Stretching zero-point energy of 3-aminopropiolonitrile

Consider the 6 bonds of 3-aminopropiolonitrile (SMILES N#CC#CN), leaving out all other motion: 1 is C–N (1.327 Å, a = 1.96 Å⁻¹); 2 is C–C (1.223 Å, a = 1.88 Å⁻¹); 3 is C–C (1.371 Å, a = 1.84 Å⁻¹); 4 is C–N (1.167 Å, a = 2.18 Å⁻¹); 5 and 6 are N–H (1.016 Å, a = 2.15 Å⁻¹). With Δrᵢ a bond's extension and aᵢ its Morse parameter, let xᵢ = aᵢΔrᵢ ∈ ℝ, pᵢ = −i∂/∂xᵢ and yᵢ = 1 − exp(−xᵢ). Wilson's kinetic matrix and B3LYP/def2-SVP force constants, rounded and without couplings under 0.4%, give symmetric matrices g and f. In cm⁻¹, H = p·gp + y·fy, with

p·gp = 10.02p₁² + 9.93p₂² + 9.512p₃² + 12.4p₄² + 82.88(p₅² + p₆²) − 10.35p₁p₂ − 4.901(p₁p₅ + p₁p₆) − 9.719p₂p₃ − 11.27p₃p₄ − 4.821p₅p₆,
y·fy = 57740y₁² + 114800y₂² + 58870y₃² + 99590y₄² + 39410(y₅² + y₆²) + 8232y₁y₂ − 1937y₁y₃ + 1470y₁y₄ + 2268(y₁y₅ + y₁y₆) + 9486y₂y₃ − 5121y₂y₄ − 1280(y₂y₅ + y₂y₆) + 9094y₃y₄.

Bound its lowest eigenvalue E. All claims are about this model, not about experiment.

Bounds, including any figure marked "at least", are rounded outwards (lower ones down, upper ones up); within lower bounds, ε and d·η/2 are rounded up. The percentages below come from the printed numbers.

Uncoupled, each bond would be a Morse oscillator with energy √(gᵢᵢfᵢᵢ) − gᵢᵢ/4, in all 758.123 + 1065.208 + 745.934 + 1108.168 + 2·1786.571 = 7250.575. Since |2gᵢⱼpᵢpⱼ| ≤ ε(gᵢᵢpᵢ² + gⱼⱼpⱼ²) for ε = |gᵢⱼ|/√(gᵢᵢgⱼⱼ), and likewise for f, paying for the cross terms leaves the shares (0.309, −0.02, −0.02, 0.481, 0.884, 0.884) of the gᵢᵢ and (0.874, 0.847, 0.865, 0.906, 0.966, 0.966) of the fᵢᵢ. With a share that is negative, this way of separating the bonds gives no useful bound.

Completing a square with any vector field F(x) gives p·gp ≥ div F − F·g⁻¹F. Take F = N(y − η) for a matrix N with diagonal d, so that div F = Σdᵢ(1 − yᵢ), and put η = f⁻¹d/2. What remains is a quadratic form, and

E ≥ tr N − d·η/2 whenever f − Nᵀg⁻¹N ⪰ 0.

For N = diag(340.3, 356.3, 216.1, 660.4, 1704.3, 1704.3) that matrix has the pivots 37700, 77400, 42600, 21200, 2680, 0.367, and E ≥ 4981.7 − 38.69. The choice N = √(gf) makes the matrix vanish. Its trace is half the sum of the harmonic frequencies 742.3, 1389.2, 2288.0, 2396.3, 3560.4, 3666.8, which before their rounding is at least 7021.48. It has d = (702.54, 994.66, 636.96, 1075.20, 1806.07, 1806.07) and η = (0.00489, 0.00433, 0.00474, 0.00526, 0.0228, 0.0228), whose unrounded values give d·η/2 ≤ 49.47.

From above, take the product of exp(−bᵢ(1 − mᵢ)xᵢ + bᵢyᵢ), with b = (75.91, 107.5, 78.67, 89.62, 21.81, 21.81) and means ⟨y⟩ = m = (0.00539, 0.0046, 0.00566, 0.0054, 0.0228, 0.0228). Its energy is 3600.62 (kinetic) + 3600.20 (variances) + 50.74 (m·fm). Ritz's method multiplies it by polynomials in y. Each distance below is to the best opposite bound, 6972.01 or 6973.3, relative to the anharmonic correction 49.47.

method | bound | distance | time
N diagonal | ≥ 4943.01 | 4100% | 30 ms
N on bonds that meet (18 entries) | ≥ 6785.9 | 379% | 40 ms
N full (36 entries) | ≥ 6972.01 | 2.6% | 20 ms
degree 0 (1 function) | ≤ 7251.6 | 565% | 30 ms
degree 2 (28 functions) | ≤ 7021.0 | 99% | 40 ms
degree 4 (210 functions) | ≤ 6983.0 | 22% | 60 ms
degree 6 (924 functions) | ≤ 6975.1 | 6.2% | 70 ms
degree 8 (3003 functions) | ≤ 6973.3 | 2.6% | 100 ms

So 6972.01 ≤ E ≤ 6973.3 for 3-aminopropiolonitrile, and the uncoupled value is too high by at least 270.

Forcing some entries of N to zero, and maximizing its trace again, shows what the 5 kinds of pair with the largest |NᵢⱼNⱼᵢ| are worth; the loss is the fall in the lower bound. Couplings are relative to the geometric mean of the diagonal, and the correlation of the y's is the Ritz state's.

pairs | bonds | in g | in f | correlation | loss
(1,2) | C–N, C–C | −0.519 | 0.051 | −0.318 | 430
(2,3) | C–C, C–C | −0.500 | 0.058 | −0.333 | 410
(3,4) | C–C, C–N | −0.519 | 0.059 | −0.325 | 420
(1,3) | C–N, C–C | 0 | −0.017 | −0.050 | 65
(2,4) | C–C, C–N | 0 | −0.024 | −0.007 | 43

For other masses, recalculate the full N, and the Ritz value at degree 8 with b and m adapted to the new g. A deuteron on bond 5 makes g₅₅ = 44.25 and 6492.5 ≤ E ≤ 6493.8.

Gaps and ratios use the printed bounds unless stated. Intermediate decimals and uncertified values are each rounded from full precision. The final lower bound is that of the full N, kept to eight decimals.